Consistent marginals for the spin-(1, 3/2) Heisenberg bond-alternating chain with biquadratic exchange

Each cell n ∈ ℤ has spins aₙ and bₙ of lengths 1 and 3/2 (ħ = 1), and

H = Σₙ [aₙ·bₙ − 1.5 bₙ·aₙ₊₁ + 0.5 (aₙ·bₙ)² − 0.75 (bₙ·aₙ₊₁)²].

Bound the ground-state energy per cell, e, by requiring a cluster's density matrix to look translation invariant.

Gaps and percentages come from the printed, rounded numbers, unless stated otherwise.

On the consecutive sites b₁, a₂, b₂, a₃, b₃ (written b₁…b₃), sharing each term equally among its copies gives

K = (1/2) (a₂·b₂ + a₃·b₃) − (3/4) (b₁·a₂ + b₂·a₃) + (1/4) [(a₂·b₂)² + (a₃·b₃)²] − (3/8) [(b₁·a₂)² + (b₂·a₃)²],

whose translates add up to H. The lowest sectors of K begin at −3.8840 for total spin ½ (15 multiplets), −3.842 for 3/2 (24), −3.792 for 5/2 (24) and −3.819 for 7/2 (18). So e ≥ −3.8840 (bounds are verified and rounded outwards). Averaged over translations, the true state has the same reduced density matrix (marginal) on b₁a₂b₂ and b₂a₃b₃, and minimizing ⟨K⟩ under that condition raises the bound to −3.8020. To see what matters, each row below requires one more operator to have the same mean on all its copies in the cluster. Each was picked for its gain and simplicity, from up to 13 tried at that step.

operator | copies' means in the previous optimal density matrix | e ≥ | part of the full gain so far | lost if only this row is dropped (from unrounded values)
(aₙ·bₙ)² | 2.93, 2.06 | −3.8527 | 38% | 13%
aₙ·bₙ | −1.22, −1.33 | −3.8403 | 53% | 18%
(bₙ·aₙ₊₁)² | 2.389, 2.322 | −3.8352 | 60% | 19%
bₙ·aₙ₊₁ | 1.358, 1.331 | −3.8322 | 63% | 10%
(bₙ·bₙ₊₁)² | 5.14, 4.63 | −3.8300 | 66% | 29%
bₙ·bₙ₊₁ | −1.51, −1.80 | −3.8142 | 85% | 25%
{bₙ·aₙ₊₁, aₙ₊₁·bₙ₊₁} (anticommutator) | −3.52, −3.42 | −3.8059 | 95% | 10%

The multipliers of these conditions add terms that cancel between translates. Rounded, they give the certificate

K′ = 1.015 a₂·b₂ − 0.015 a₃·b₃ − 0.455 b₁·a₂ − 1.045 b₂·a₃ + 0.35 (a₂·b₂)² + 0.15 (a₃·b₃)² + 0.02 (b₁·a₂)² − 0.77 (b₂·a₃)² + 0.04 (b₁·b₂)² − 0.04 (b₂·b₃)² + 0.18 b₁·b₂ − 0.18 b₂·b₃ − 0.145 {b₁·a₂, a₂·b₂} + 0.145 {b₂·a₃, a₃·b₃}.

The lowest sectors of K′ begin at −3.8089 for total spin ½, −3.797 for 3/2, −3.795 for 5/2 and −3.808 for 7/2. So e ≥ −3.8089. The last row's −3.8059 uses the multipliers before rounding, and the full −3.8020 uses all the conditions, in separate certificates.

Matrix-product states of bond dimension χ give e ≤ −3.682 (χ = 2), −3.718 (χ = 4), −3.745 (χ = 8), −3.751 (χ = 16) and −3.752 (χ = 32). The best product state found has −3.562, so the correlation energy is about 0.190. The table's three lower bounds impose no condition, equal means for the terms of H, and equal marginals. The gap from the third to −3.752 is given relative to the correlation energy.

best cluster tried of each length | states | no condition | terms of H | marginals | gap | time
b₁a₂b₂ | 48 | −3.965 | −3.965 | −3.965 | 112% | 0.07 s
b₁…a₃ | 144 | −3.893 | −3.849 | −3.849 | 51% | 0.1 s
b₁…b₃ | 576 | −3.8840 | −3.8322 | −3.8020 | 26% | 0.3 s
b₁…a₄ | 1728 | −3.852 | −3.811 | −3.783 | 16% | 0.5 s
b₁…b₄ | 6912 | −3.829 | −3.793 | −3.766 | 7.4% | 5 s

Hence −3.766 ≤ e ≤ −3.752. The lower bound comes from the marginals on b₁…b₄, by a separate certificate that is not printed. On b₁…b₄, operators outside H close 66% of the gap left at −3.793.

uncertified mean | optimum on 5 spins | on 7 | trial state
aₙ·bₙ | −1.238 | −1.256 | −1.267
bₙ·aₙ₊₁ | 1.351 | 1.365 | 1.367
(aₙ·bₙ)² | 2.434 | 2.558 | 2.604
(bₙ·aₙ₊₁)² | 2.340 | 2.322 | 2.316
(bₙ·bₙ₊₁)² | 4.849 | 4.998 | 5.123
bₙ·bₙ₊₁ | −1.633 | −1.586 | −1.579
{bₙ·aₙ₊₁, aₙ₊₁·bₙ₊₁} | −3.435 | −3.447 | −3.465

The optimum has entropy 3.07 bits on b₁…b₃ but 3.62 on b₁a₂b₂, a drop that no translation-invariant state can have. On b₁…b₄ the drop is 0.31 bits.

With coefficient g on O = (bₙ·aₙ₊₁)², equal marginals within b₁…a₄ and freshly optimized trial states with χ ≤ 16 give:

g | e ≥ | e ≤ | product state | gap | ⟨O⟩ at the optimum | in the trial state
−0.375 | −2.919 | −2.891 | −2.719 | 16% | 2.288 | 2.277
−0.75 | −3.783 | −3.751 | −3.562 | 17% | 2.327 | 2.316
−1.125 | −4.672 | −4.635 | −4.406 | 16% | 2.438 | 2.424
−1.5 | −5.654 | −5.605 | −5.250 | 14% | 2.905 | 2.846
−2.25 | −9.4746 | −9.4692 | −7.1719 | 0.24% | 6.103 | 6.111